One hole at infinite repulsion on a graph of six sites and eight bonds

Five electrons, at most one to a site, move with the hopping T for each spin, whose one-particle matrix is also called T. For this Hamiltonian H, enclose the lowest eigenvalue E₀, and compare it with the fully polarized states, for
  (a) T = (c₁†c₂ + c₁†c₃ + 2c₂†c₃ + c₂†c₄ + c₃†c₄ + c₃†c₅ + c₃†c₆ + 2c₅†c₆ + h.c.)
  (b) T = (c₁†c₂ + c₁†c₃ + 3c₂†c₃ + c₂†c₄ + c₃†c₄ + c₃†c₅ + c₃†c₆ + c₅†c₆ + h.c.)
  (c) T = (c₁†c₂ + 3c₁†c₃ + 2c₂†c₃ + c₂†c₄ + 3c₃†c₄ + c₃†c₅ + c₃†c₆ + 2c₅†c₆ + h.c.)
  (d) T = (c₁†c₂ + c₁†c₃ + c₂†c₃ + c₂†c₄ + c₃†c₄ + c₃†c₅ + c₃†c₆ + c₅†c₆ + h.c.)

Bounds are rounded outwards (lower ones down, upper ones up). Percentages come from the rounded numbers as printed.

(a) Split a state by the hole's site. Each hop maps one part unitarily onto another, so by Cauchy–Schwarz the energy is at least that of one particle whose amplitudes are the parts' norms, with every hopping negative (Nagaoka). For a positive vector, the least ratio of image to vector bounds that matrix from below. The negative hoppings map (12, 20, 25, 12, 15, 15) to (−45, −74, −94, −45, −55, −55), so E₀ ≥ −3.76.

Among polarized electrons the hole moves with −T. Here −T already has only negative hoppings, so a polarized state is a ground state. The amplitudes (4, 6, 8, 4, 5, 5) go to (−14, −24, −30, −14, −18, −18), and ⟨H⟩ = −676/182 = −26/7 ≤ −3.7142.

Hence −3.76 ≤ E₀ ≤ −3.7142, a gap of 1.2% of the trial energy's depth below the spectrum's mean (at 0). Numerically (uncertified) E₀ ≈ −3.7214, so the lower bound has 84% of the slack.

(b) The negative hoppings map (10, 20, 22, 10, 7, 7) to (−42, −86, −94, −42, −29, −29), so E₀ ≥ −43/10 = −4.3.

Here −T already has only negative hoppings, so a polarized state is a ground state. The amplitudes (4, 8, 9, 4, 3, 3) go to (−17, −35, −38, −17, −12, −12), and ⟨H⟩ = −830/195 = −166/39 ≤ −4.2564.

Hence −4.3 ≤ E₀ ≤ −4.2564, a gap of 1.0% of the trial energy's depth below the spectrum's mean (at 0). Numerically E₀ ≈ −4.2594, so the lower bound has 93% of the slack.

(c) The negative hoppings map (16, 15, 25, 16, 7, 7) to (−90, −82, −140, −90, −39, −39), so E₀ ≥ −45/8 = −5.625.

Here −T already has only negative hoppings, so a polarized state is a ground state. The amplitudes (5, 5, 8, 5, 2, 2) go to (−29, −26, −44, −29, −12, −12), and ⟨H⟩ = −820/147 ≤ −5.5782.

Hence −5.625 ≤ E₀ ≤ −5.5782, a gap of 0.84% of the trial energy's depth below the spectrum's mean (at 0). Numerically E₀ ≈ −5.5867, so the lower bound has 82% of the slack.

(d) The negative hoppings map (4, 5, 7, 4, 4, 4) to (−12, −15, −21, −12, −11, −11), so E₀ ≥ −3.

Here −T already has only negative hoppings, so a polarized state is a ground state. The amplitudes (5, 6, 8, 5, 4, 4) go to (−14, −18, −24, −14, −12, −12), and ⟨H⟩ = −536/182 = −268/91 ≤ −2.9450.

Hence −3 ≤ E₀ ≤ −2.9450, a gap of 1.9% of the trial energy's depth below the spectrum's mean (at 0). Numerically E₀ ≈ −2.9474, so the lower bound has 96% of the slack.